Conditions for an energy difference from 2-RDM bounds: one C=S bond and two lone pairs of the molecule CC(F)=S

The molecule C₂H₃FS (SMILES CC(F)=S, with its heavy atoms numbered from the left). Its heavy atoms lie in the xy plane. Bond lengths in Å: C2–S 1.61. We keep 8 electrons in 6 atom-centred combinations of RHF/cc-pVDZ orbitals, and freeze the other 32. They are 1 = sp(C2→S), 2 = sp(S→C2), 3 = s(S), 4 = pz(C2), 5 = pz(S), 6 = p(S).

H = Σ h_pq E_pq + ½ Σ (pq|rs)(E_pq E_rs − δ_qr E_ps), where E_pq = a_p†a_q + b_p†b_q, and a and b annihilate up and down electrons. Our bounds are for this finite model, defined by these rounded integrals, with h_pq = h_qp, (pq|rs) = (qp|rs) = (rs|pq) and all others zero. Repulsion integrals under 2 were replaced by their mean field. All energies are in millihartree.
h11 = −3376, h22 = −3508, h33 = −3542, h44 = −2683, h55 = −3182, h66 = −3190, h12 = −563, h13 = −52, h16 = −2, h23 = −300, h26 = 3, h45 = −151
(11|11) = 837, (11|22) = 468, (11|33) = 307, (11|44) = 621, (11|55) = 351, (11|66) = 354, (22|22) = 594, (22|33) = 459, (22|44) = 354, (22|55) = 466, (22|66) = 461, (33|33) = 561, (33|44) = 250, (33|55) = 459, (33|66) = 455, (44|44) = 615, (44|55) = 293, (44|66) = 287, (55|55) = 471, (55|66) = 415, (66|66) = 462
(12|12) = 20, (13|13) = 11, (14|14) = 79, (15|15) = 3, (16|16) = 7, (23|23) = 52, (24|24) = 5, (25|25) = 50, (26|26) = 47, (34|34) = 2, (35|35) = 87, (36|36) = 87, (45|45) = 6, (46|46) = 2, (56|56) = 26
(11|12) = 38, (11|13) = −58, (11|23) = 56, (11|45) = 3, (22|12) = 39, (22|13) = −7, (22|23) = 58, (22|45) = 13, (33|12) = −9, (33|13) = 23, (33|23) = −28, (33|26) = −2, (33|45) = −5, (44|12) = 13, (44|13) = −42, (44|23) = 41, (44|45) = −8, (55|12) = 12, (55|23) = 31, (55|45) = 5, (66|12) = 12, (66|23) = 29, (66|45) = 4
(12|13) = −5, (12|23) = 17, (12|45) = 7, (13|23) = −17, (14|15) = 7, (14|24) = 7, (14|25) = 20, (14|34) = −8, (14|35) = 13, (14|46) = 2, (15|24) = 3, (15|25) = 3, (15|35) = 3, (16|26) = 6, (16|36) = 4, (23|45) = 7, (24|25) = 11, (24|35) = 10, (25|35) = 37, (26|36) = 34, (34|35) = −8

Let Δ be the energy of the lowest triplet with 8 electrons less that of the lowest singlet with 8, which is a spin gap within these orbitals. The difference of two lower bounds only estimates Δ. A rigorous window takes each lower bound against the other state's upper bound, so its width is the sum of the two gaps. Which conditions narrow it? The variational 2-RDM (two-electron reduced density matrix) lower bound, or bootstrap, is a semidefinite program. Its unknowns are the one- and two-body moments (expectation values), and it minimizes ⟨H⟩ under conditions that the true state meets. The moments that it finds, the minimizer, need not be those of any state. They can be taken real, and averaged over spin rotations and the changes of orbitals' signs that leave H unchanged. For an open shell, averaging over rotations makes the program smaller but the bound weaker. We start with the sum rules ⟨N⟩ = 8, ⟨E_pq N⟩ = 8⟨E_pq⟩ and ⟨S²⟩ = 0 for the singlet, or ⟨N⟩ = 8, ⟨E_pq N⟩ = 8⟨E_pq⟩ and ⟨S²⟩ = 2 for the triplet, and with ⟨O†O⟩ ≥ 0 for every O that removes two electrons (the P condition), adds two (Q) or moves one (G). At each step we try further conditions, going on to larger ones, up to a limit, if none gains much. We shortlist them by their results, and from that list keep for both states the cheapest that narrows the window at least nine tenths as much as the best. Where a cost differs between the states we give the larger.

For orbital 1, say, n1 = E11, m1 = 2 − n1, q1 = n1 − 1, S1 is its spin, and z1 and s1 project on zero and single occupation. Numbers are computed in floating point unless they are called proved. Proved bounds are rounded outwards. Unproved energies and gains can be off by 1 in their last digit, as we round them so that they add up. Working uses the printed numbers, an expectation value given without working uses the unrounded moments, and a 0 may be a small number rounded.

The upper bounds come from trial states. Their main configurations are given as the number of electrons in each orbital, with their weights rounded down.
With 8 electrons, the lowest singlet eigenvector is at −16357.041, with 112112 33.7%, 112022 16.6%, 202112 14.7%, 202022 12.3%, 022112 11.3%, 112202 4.0%.
With 8 electrons, the lowest triplet eigenvector is at −16182.965, with 112121 48.5%, 202121 19.8%, 022121 17.0%, 112211 7.7%, 022211 4.3%, 202211 2.0%.
They put Δ at 174.076.

Step 1. P, Q and G leave gaps of 1.941 and 7.330. So the difference of the two lower bounds has an error of −5.389, and the window on Δ has width 9.271.

We look at the singlet. We show a few of the moments, rounded, in units of 10⁻⁴. We mostly pick ones that differ a lot from the trial state's, or that a test below depends on.
moment | meaning | trial state | minimizer
z6 | p(S) empty | 4 | 6
S1·S5 | spin correlation of sp(C2→S) and pz(S) | −197 | −219
S2·S4 | spin correlation of sp(S→C2) and pz(C2) | −197 | −219
S2·S5 | spin correlation of sp(S→C2) and pz(S) | 182 | 202
S4·S6 | spin correlation of pz(C2) and p(S) | 0 | −4
E23 | an electron from s(S) to sp(S→C2) | 66 | 72
E23² | a pair from s(S) to sp(S→C2) | −266 | −339
Against the trial state, the minimizer changes the terms of H that move no electrons by −2.58. Among the others, it saves most on moving an electron from s(S) to sp(S→C2) (−0.42), then a pair from s(S) to sp(S→C2) (−0.38), then a pair from p(S) to sp(S→C2) (−0.28).

To find the numbered tests, we scan thousands of simple inequalities at the minimizer, and pick a few that it breaks, favouring short ones with a large estimated gain. For contrast, we sometimes add one that it meets.

(1) The spin of pz(C2) can couple to p(S) only while that holds one electron, and S4·S6 is −¾ in a singlet and ¼ in a triplet. So S4·S6 ≥ −¾ s6.
⟨¾ s6 + S4·S6⟩ = ¾(2) + (−4) = −2.5, which is impossible. The trial state gives 0.1.

We look at the triplet.
moment | meaning | trial state | minimizer
q6 | excess electrons in p(S) | 1 | 409
s6 | p(S) singly occupied | 9999 | 9588
q4m5 | excess electrons in pz(C2) times holes in pz(S) | 1422 | 1455
S2·S6 | spin correlation of sp(S→C2) and p(S) | 61 | 223
E45 | an electron from pz(S) to pz(C2) | 3442 | 3518
Against the trial state, the minimizer changes the terms of H that move no electrons by −11.80. Among the others, it saves most on moving an electron from pz(S) to pz(C2) (−1.92), then an electron from s(S) to sp(C2→S) (−1.10), then a pair from pz(S) to sp(S→C2) (−0.73).

(2) An odd number of electrons in sp(C2→S), sp(S→C2), s(S) and p(S) leaves a net spin. With Y = q1 + q2 − m3 + q6 and T = S1 + S2 + S3 − S6, Y + 2Tz is odd, so its square is at least 1, and averaging over rotations gives 3Y² + 4T² ≥ 3.
⟨Y²⟩ = ⟨3 + m3 − s1 − s2 + 2 z3 − s6 + 2 q1q2 − 2 q1m3 + 2 q1q6 − 2 q2m3 + 2 q2q6 − 2 m3q6⟩ = 30000 + 64 − 5815 − 5823 + 2(11) − 9588 + 2(−4134) − 2(43) + 2(17) − 2(29) + 2(−33) − 2(28) = 360
⟨T²⟩ = ⟨¾ s1 + ¾ s2 + ¾ s3 + ¾ s6 + 2 S1·S2 + 2 S1·S3 − 2 S1·S6 + 2 S2·S3 − 2 S2·S6 − 2 S3·S6⟩ = ¾(5815) + ¾(5823) + ¾(42) + ¾(9588) + 2(−4336) + 2(1) − 2(−137) + 2(−15) − 2(223) − 2(8) = 7063
⟨3Y² + 4T² − 3⟩ = 3(360) + 4(7063) − 30000 = −668, which is impossible. The trial state gives 301. Mixing in 668/969 ≈ 69% of the trial state would repair it, so alone it can close at most that much of the gap.

(3) W = S2·S3 − 3 S3·S4 vanishes unless s(S) has an unpaired electron. If only orbital 2 has one too, W ≥ −¾, and if only 4 has, W ≥ −¾. If both have, W is −½ in the quartet and ½ ± ½√13 in the doublets. So, rounding down, W ≥ −(11/8) s3.
⟨(11/8) s3 + S2·S3 − 3 S3·S4⟩ = (11/8)(42) + (−15) − 3(10) = 12.75, so it holds. The trial state gives 29.

(4) X = m5 − q4, or 3 less the electrons in pz(C2) and pz(S), takes integer values, so X² ≥ X.
⟨X⟩ = ⟨m5 − q4⟩ = 1787 − 1359 = 428
⟨X²⟩ = ⟨1 + m5 − s4 + 2 z5 − 2 q4m5⟩ = 10000 + 1787 − 8548 + 2(15) − 2(1455) = 359
⟨½X(X − 1)⟩ = ½(359) − ½(428) = −34.5, which is impossible. The trial state gives 3.2.

Erdahl's T1 condition is ⟨O†O + OO†⟩ ≥ 0 for any sum O of products of three annihilators. The three-body terms cancel. T2 is like T1, but for products of a creator followed by two annihilators. Braces limit O to some orbitals. Three sets in braces give the orbitals for each of O's three factors. We can ask that a few orbitals have a positive reduced density matrix, with only the electron numbers and spins that the other orbitals can complete. Its higher moments are new unknowns, shared with any other condition on those orbitals.
A condition's cost is its number of Lagrange multipliers: one for an equation or inequality, and r(r + 1)/2 for each spin block with r rows, which makes 2034 for P, Q and G. Its gain is the rise in the bound when we add it and solve again.
To search for good orbitals for a type of condition, we estimate the gains of many choices for one state, solve with up to three of the most promising, and list the best for that state. Other candidates may just take the orbitals of a numbered test. In all we solve with 15 conditions, and list 9.
condition | cost | singlet's gain | triplet's gain | error | width
(2) alone | 1 | 0.000 | 0.236 | −5.153 | 9.035
(4) alone | 1 | 0.000 | 0.048 | −5.341 | 9.223
density matrix of {4,6} | 15 | 0.018 | 0.000 | −5.407 | 9.253
density matrix of {4,5} | 15 | 0.000 | 0.182 | −5.207 | 9.089
(1) for every choice of orbitals | 30 | 0.018 | 0.000 | −5.407 | 9.253
T1 on {1,2,6} | 37 | 0.000 | 0.240 | −5.149 | 9.031
T2 on {5}†{1,4}{2,4,5} | 81 | 0.114 | 0.000 | −5.503 | 9.157
T1 on {1,2}{1,2,3}{4,5,6} | 345 | 0.232 | 2.250 | −3.371 | 6.789
T2 on {4,5,6}†{1,2}{1,2,3} | 345 | 0.041 | 2.728 | −2.702 | 6.502
We keep T2 on {4,5,6}†{1,2}{1,2,3}, and the gaps become 1.900 and 4.602.

Step 2. The triplet has the larger gap.
moment | meaning | trial state | minimizer
q6 | excess electrons in p(S) | 1 | 287
s6 | p(S) singly occupied | 9999 | 9713
S2·S6 | spin correlation of sp(S→C2) and p(S) | 61 | 190
E45 | an electron from pz(S) to pz(C2) | 3442 | 3506
E41² | a pair from sp(C2→S) to pz(C2) | −48 | −172

The negative eigenvalues of the whole T1 matrix, over spin orbitals, add up to −415 in those units, with most weight on products of the orbitals 244 (15%), 126 (10%), 124 (8%) and 445 (8%). Those of T2 add up to −1736, led by 2†12 (4%), 1†44 (4%), 1†12 (4%) and 5†12 (3%).

T2′ extends T2 by letting each of its two squares add its own single annihilators, on any of the same orbitals, to O. Doublet or quartet limits O to that spin.
We solve with 19 conditions, and list 9.
condition | cost | singlet's gain | triplet's gain | error | width
T1 on {2,5}{4,5}{1,4,5} | 101 | 0.005 | 0.623 | −2.084 | 5.874
T1 on {4,5}{1,4,5}{2,3,5} | 259 | 0.166 | 0.925 | −1.943 | 5.411
density matrices of {1,2,3}, {1,2,4} and {1,2,6} | 273 | 0.604 | 0.895 | −2.411 | 5.003
doublet T2 on {4,5}†{4,5}{1,2,3} | 300 | 0.155 | 0.141 | −2.716 | 6.206
doublet T2 on {1,2,3,4,5}†{4}{1,2,4} | 325 | 0.000 | 0.184 | −2.518 | 6.318
T2 on {1,4,5}†{1,2}{1,2,5} | 345 | 0.005 | 0.229 | −2.478 | 6.268
density matrix of {1,2,4,5} | 507 | 1.181 | 2.214 | −1.669 | 3.107
T1 on {1,2,3,4,5} | 875 | 0.753 | 1.218 | −2.237 | 4.531
T2′ on {1,2,4,5}†{1,2}{1,2,4} | 898 | 0.208 | 0.335 | −2.575 | 5.959
We keep the density matrix of {1,2,4,5}, and the gaps become 0.719 and 2.388.

Step 3. The triplet has the larger gap.
moment | meaning | trial state | minimizer
q6 | excess electrons in p(S) | 1 | 108
s6 | p(S) singly occupied | 9999 | 9891
S2·S6 | spin correlation of sp(S→C2) and p(S) | 61 | 148
E13 | an electron from s(S) to sp(C2→S) | 307 | 325
E23 | an electron from s(S) to sp(S→C2) | −243 | −242

We solve with 18 conditions, and list 8.
condition | cost | singlet's gain | triplet's gain | error | width
doublet T2 on {1,2,3,6}†{6}{4,5} | 136 | 0.000 | 0.172 | −1.497 | 2.935
T1 on {1,2,3,6} | 220 | 0.000 | 0.070 | −1.599 | 3.037
density matrices of {1,2,3}, {1,4,6}, {2,4,6} and {3,4,6} | 364 | 0.166 | 0.398 | −1.437 | 2.543
density matrix of {1,2,3,6} | 507 | 0.191 | 1.263 | −0.597 | 1.653
T1 on {1,2,3}{1,2,3}{2,3,4,5,6} | 685 | 0.002 | 0.231 | −1.440 | 2.874
T2 on {1,2,3}†{4,5}{1,2,3} | 837 | 0.193 | 0.380 | −1.482 | 2.534
T1 on {1,2,3,4,5} | 875 | 0.047 | 0.368 | −1.348 | 2.692
T2′ on {1,2,3}†{4,5}{1,2,3} | 1252 | 0.194 | 0.389 | −1.474 | 2.524
We keep the density matrix of {1,2,3,6}, and the gaps become 0.528 and 1.125.

Step 4. The triplet has the larger gap.
moment | meaning | trial state | minimizer
q6 | excess electrons in p(S) | 1 | 66
s6 | p(S) singly occupied | 9999 | 9934
S1·S6 | spin correlation of sp(C2→S) and p(S) | −61 | −155
S2·S6 | spin correlation of sp(S→C2) and p(S) | 61 | 152
E23 | an electron from s(S) to sp(S→C2) | −243 | −234

We solve with 11 conditions, and list 8.
condition | cost | singlet's gain | triplet's gain | error | width
T2 on {1,2}†{6}{4,5} | 46 | 0.000 | 0.145 | −0.452 | 1.508
T2′ on {1,2}†{6}{4,5} | 181 | 0.000 | 0.148 | −0.449 | 1.505
T2 on {1,2,4,6}†{6}{4,5,6} | 246 | 0.004 | 0.150 | −0.451 | 1.499
T1 on {4,5}{1,2,4}{1,2,5,6} | 480 | 0.000 | 0.114 | −0.483 | 1.539
T1 on {1,2,3,4,5} | 875 | 0.070 | 0.113 | −0.554 | 1.470
T1 on {1,2,4,5,6} | 875 | 0.000 | 0.119 | −0.478 | 1.534
all of T1 | 2695 | 0.123 | 0.368 | −0.352 | 1.162
T2′ on {1,4,5,6} | 2928 | 0.005 | 0.093 | −0.509 | 1.555
We keep all of T1, and the gaps become 0.405 and 0.757.

Step 5. The triplet has the larger gap.
moment | meaning | trial state | minimizer
q6 | excess electrons in p(S) | 1 | 39
S1·S6 | spin correlation of sp(C2→S) and p(S) | −61 | −115
S2·S6 | spin correlation of sp(S→C2) and p(S) | 61 | 115
E23 | an electron from s(S) to sp(S→C2) | −243 | −239
E25² | a pair from pz(S) to sp(S→C2) | −121 | −164

We solve with 3 conditions, and list 2.
condition | cost | singlet's gain | triplet's gain | error | width
density matrices of {1,3,4}, {1,3,5}, {1,4,6} and {1,5,6} | 364 | 0.050 | 0.014 | −0.388 | 1.098
doublet T2 on {1,2,3,4,5}†{1,2,3,4}{1,2,4,5} | 6670 | 0.164 | 0.114 | −0.402 | 0.884
We keep doublet T2 on {1,2,3,4,5}†{1,2,3,4}{1,2,4,5}, and the gaps become 0.241 and 0.643. The window is narrower, but the two errors cancel less well than before.

For comparison, P, Q and G would leave 0.812 and 3.160 with all of T1 at a cost of 2695, or 0.034 and 1.405 with all of T2′ at a cost of 30201.

For the member of the multiplet with Sz = S, which S₊ annihilates, instead of the average over rotations, P, Q and G alone would cost 5772 and leave an energy gap of 0.213 for the triplet.

For the conditions that we kept, the Lagrange multipliers write H as a constant plus terms with nonnegative expectation values (a sum-of-squares certificate, too long to print). Rounding them and the trial states, checking in exact arithmetic and rounding the result outwards proves −16357.283 ≤ E(singlet) ≤ −16357.041 and −16183.608 ≤ E(triplet) ≤ −16182.964.
So 173.433 ≤ Δ ≤ 174.319.